Exactly solvable pieces for the SU(6) Heisenberg model on the simple cubic lattice

SU(6) spins, each with six colours, sit on the infinite simple cubic lattice. Its 3D cell has one site (A), and A(1,0,0) is A shifted by (1,0,0) cells. Each cell's three bonds are equivalent, with J = 1: A–A(1,0,0), A–A(0,1,0), A–A(0,0,1).
H = Σ J Pᵢⱼ counts each bond once, and Pᵢⱼ swaps two sites' colours. Bound the ground-state energy per site, e.

Decimal bounds are rounded outwards (lower ones down, upper ones up). Gaps and percentages come from the printed numbers.

Let p be the mean of ⟨P⟩ over the bonds. There are 3 bonds per site, so e = 3p. An operator inequality on a small piece, averaged over its symmetry copies, constrains p in any state. Minimizing e under such constraints gives a lower bound. A piece's sites are numbered as listed. The sum C of all swaps within a set equals Σ (column − row) over the boxes of its Young diagram, which has at most six rows, and subsets' diagrams combine by the Littlewood–Richardson rule. Diagrams are given by row lengths, in the order of the C terms.

Single bonds allow −1 ≤ p ≤ 1, so e ≥ −3, with the optimum p = −1.

Stars.
(a) On the six-arm star {A, A(1,0,0), A(−1,0,0), A(0,1,0), A(0,−1,0), A(0,0,1), A(0,0,−1)}, P₁₂+P₁₃+P₁₄+P₁₅+P₁₆+P₁₇ = C(1…7) − C(2…7) has minimum −5, at [2,1⁵] [2,1⁴] (C = −14, −9), and next −4, for example at [2,2,1³] [2,2,1,1] (C = −9, −5). Its six bonds give 6p ≥ −5, which the last optimum's −6 violates.
By (a), e = (1/2)(6p) ≥ −5/2, now at p = −5/6.

Complete multipartite pieces gain nothing, as p = −5/6 still satisfies the one inequality kept for these pieces: 4p ≥ −4, from equal weights on the square {A, A(1,1,0), A(1,0,0), A(0,1,0)} (opposite corners first).

Trial states give upper bounds.
A group of n sites, antisymmetrized in n colours, has P = −1 inside. Between groups of n and m sites with s colours in common, ⟨P⟩ = s/(nm).
Colour {A, A(1,0,0), A(0,1,0), A(1,1,0)} with 1,2,3,4, {A(0,0,1), A(1,0,1), A(0,1,1), A(1,1,1)} with 3,4,5,6 and {A(0,0,2), A(0,1,2), A(0,0,3), A(0,1,3)} with 1,2,5,6, and repeat by (1,2,−1), (1,0,2) and (1,−2,−1). Then p = (12 × (−1) + 24 × 1/8)/36 = −1/4, so e ≤ −3/4 = −0.75.
Colour {A, A(1,0,0), A(0,1,0), A(0,−1,0), A(1,1,0), A(1,−1,0)} with 1,2,3,4,5,6, and repeat by (1,2,−1), (1,0,1) and (1,−1,−1). Then p = (7 × (−1) + 11 × 1/6)/18 = −31/108, so e ≤ −31/36 < −0.8611.
Random colours have e = 1/2, and the second state gains 49/36 on that.

Each row keeps the pieces above it, except in the last column. Gaps run from the exact fractions above to the −31/36 of the second state, relative to that gain.
pieces added | inequalities kept for these pieces (the strongest for each left side) | e ≥ | gap | e ≥ from these and single bonds
single bonds | 2 | −3.0000 | 157% | −3.0000
stars | 1 | −2.5000 | 120% | −2.5000
complete multipartite pieces | 1 | −2.5000 | 120% | −3.0000

So −2.5000 ≤ e ≤ −0.8611.

With unweighted pieces alone, the bound depends on the number of colours as follows:
colours | inequalities that decide | e ≥
2 | 6p ≥ −1 (six-arm star) | −1/2
3 | 6p ≥ −2 (six-arm star) | −1
4 | 6p ≥ −3 (six-arm star) | −3/2
5 | 6p ≥ −4 (six-arm star) | −2
6 | 6p ≥ −5 (six-arm star) | −5/2
8 | p ≥ −1 (bond) | −3